Replacing the long-range repulsion in a 14-dot piece of the square lattice by a short-range lower bound

The dots, with one orbital each, lie on a square grid:

 1   2           3
 4   5   6   7   8
         9  10  11  12
                13  14

The 17 nearest-neighbour bonds are 1–2, 4–5–6–7–8, 9–10–11–12, 13–14, 1–4, 2–5, 3–8, 6–9, 7–10, 8–11, 11–13 and 12–14. The Hamiltonian is H = −t Σ hᵢⱼ + U Σ nᵢ↑nᵢ↓ + Σ Vᵢⱼnᵢnⱼ, where hᵢⱼ = Σσ (c†ᵢσ cⱼσ + h.c.) hops along a bond. Here t = 1 and U = 4, so energies are in units of t. The last sum has each pair of dots once. At r spacings apart, Vᵢⱼ is 1/r rounded to 0.01.

E₀ is the lowest energy of this finite extended Hubbard model with three electrons. How much of the repulsion can a short-range model keep, while staying below it as an operator?

Bounds are rounded outwards (lower ones down, upper ones up), and the uniform repulsion W is rounded down. Errors come from the printed numbers.

Up to one-body terms the repulsion is ½Σᵢⱼ Vᵢⱼnᵢnⱼ, with Vᵢᵢ = U. Some of its rows are:
dot 1: 4.00, 1.00, 0.25, 1.00, 0.71, 0.45, 0.32, 0.24, 0.35, 0.28, 0.22, 0.19, 0.20, 0.17
dot 2: 1.00, 4.00, 0.33, 0.71, 1.00, 0.71, 0.45, 0.32, 0.45, 0.35, 0.28, 0.22, 0.24, 0.20
dot 3: 0.25, 0.33, 4.00, 0.24, 0.32, 0.45, 0.71, 1.00, 0.35, 0.45, 0.50, 0.45, 0.33, 0.32
dot 4: 1.00, 0.71, 0.24, 4.00, 1.00, 0.50, 0.33, 0.25, 0.45, 0.32, 0.24, 0.20, 0.22, 0.19
dot 5: 0.71, 1.00, 0.32, 1.00, 4.00, 1.00, 0.50, 0.33, 0.71, 0.45, 0.32, 0.24, 0.28, 0.22
dot 6: 0.45, 0.71, 0.45, 0.50, 1.00, 4.00, 1.00, 0.50, 1.00, 0.71, 0.45, 0.32, 0.35, 0.28

Put xᵢ = nᵢ − ρᵢ, with ρ = (0.24, 0.21, 0.05, 0.24, 0.27, 0.18, 0.26, 0.25, 0.12, 0.26, 0.39, 0.19, 0.18, 0.16) rounded from the density of H's numerical ground state, so that Σxᵢ = 0; all eigenvalues below are on such neutral vectors. If V − W is positive semidefinite on them, dropping ½x·(V − W)x can only lower the energy. This is Onsager's argument, and it leaves the repulsion W and a one-body potential. The simpler model's ground state, tried in the full H, also gives an upper bound. A uniform on-site W can be as large as V's least eigenvalue, 2.574, whose charge pattern is (0.04, −0.03, 0.11, −0.08, 0.16, −0.34, 0.41, −0.37, 0.26, −0.41, 0.48, −0.16, −0.17, 0.11). With W = 2.57, the dropped term's mean in H's numerical ground state is spread over V's eigenvectors as follows.

eigenvalue v | ⟨x²⟩ along it | ½(v − 2.57)⟨x²⟩
2.574 | 0.2531 | 0.001
2.664 | 0.2434 | 0.011
2.725 | 0.2156 | 0.017
2.848 | 0.1823 | 0.025
2.899 | 0.2130 | 0.035
3.138 | 0.1948 | 0.055
3.194 | 0.2126 | 0.066
3.292 | 0.1840 | 0.066
3.322 | 0.1881 | 0.071
3.542 | 0.2006 | 0.097
4.207 | 0.1260 | 0.103
4.724 | 0.1119 | 0.121
6.115 | 0.0420 | 0.074

A small semidefinite program then chooses, for each of three ranges, a W that is positive semidefinite on neutral vectors and makes that mean nearly least, and V − W ⪰ 0 is checked exactly after rounding. The longest-ranged W is not shown. The table has each entry where some W isn't 0.

dot or pair | V | W on-site | W up to one bond
1 | 4.00 | 2.57 | 3.53
2 | 4.00 | 2.90 | 2.96
3 | 4.00 | 2.57 | 3.26
4 | 4.00 | 2.83 | 3.40
5 | 4.00 | 2.42 | 2.80
6 | 4.00 | 2.62 | 3.16
7 | 4.00 | 2.39 | 2.89
8 | 4.00 | 2.78 | 3.20
9 | 4.00 | 2.50 | 3.15
10 | 4.00 | 2.78 | 2.84
11 | 4.00 | 2.20 | 3.09
12 | 4.00 | 3.03 | 2.97
13 | 4.00 | 3.02 | 3.15
14 | 4.00 | 2.39 | 3.23
1–2 | 1.00 | 0 | 0.34
1–4 | 1.00 | 0 | 0.50
3–8 | 1.00 | 0 | 0.46
4–5 | 1.00 | 0 | 0.18
5–6 | 1.00 | 0 | 0.25
6–7 | 1.00 | 0 | 0.24
6–9 | 1.00 | 0 | 0.32
7–8 | 1.00 | 0 | 0.25
7–10 | 1.00 | 0 | 0.07
8–11 | 1.00 | 0 | 0.27
9–10 | 1.00 | 0 | 0.19
10–11 | 1.00 | 0 | 0.26
11–12 | 1.00 | 0 | 0.16
11–13 | 1.00 | 0 | 0.26
12–14 | 1.00 | 0 | 0.24
13–14 | 1.00 | 0 | 0.32

Each interacting model's energy is certified by Cholesky factorization in every spin sector, in about 0.2 s. The best determinant found gives −5.713, which is 0.171 above the last row's upper bound. Errors are measured from that bound, as shares of this correlation energy.

W | largest eigenvalue of V − W | dropped term's mean in H's state | Σ⟨nᵢ↑nᵢ↓⟩ in the simpler model | E₀ ≥ | E₀ ≤ | lower bound's error
none (Hartree) | 6.12 | 3.786 | 0.14 | −9.882 | −5.514 | 2338%
uniform on-site | 3.55 | 0.742 | 0.06 | −6.662 | −5.840 | 455%
on-site | 3.47 | 0.675 | 0.06 | −6.598 | −5.835 | 418%
up to one bond | 2.48 | 0.266 | 0.05 | −6.164 | −5.867 | 164%
up to two bonds | 1.34 | 0.102 | 0.05 | −5.989 | −5.881 | 61%
all of V | 0.00 | 0.000 | 0.05 | −5.885 | −5.884 | –

Cutting V off in the fluctuations x, while keeping the one-body potential, isn't safe. Taking U alone or U and the bonds' Vᵢⱼ as W leaves least eigenvalues of −1.43 and −1.28 in V − W, and gives energies of about −4.952 and −5.569, both above E₀.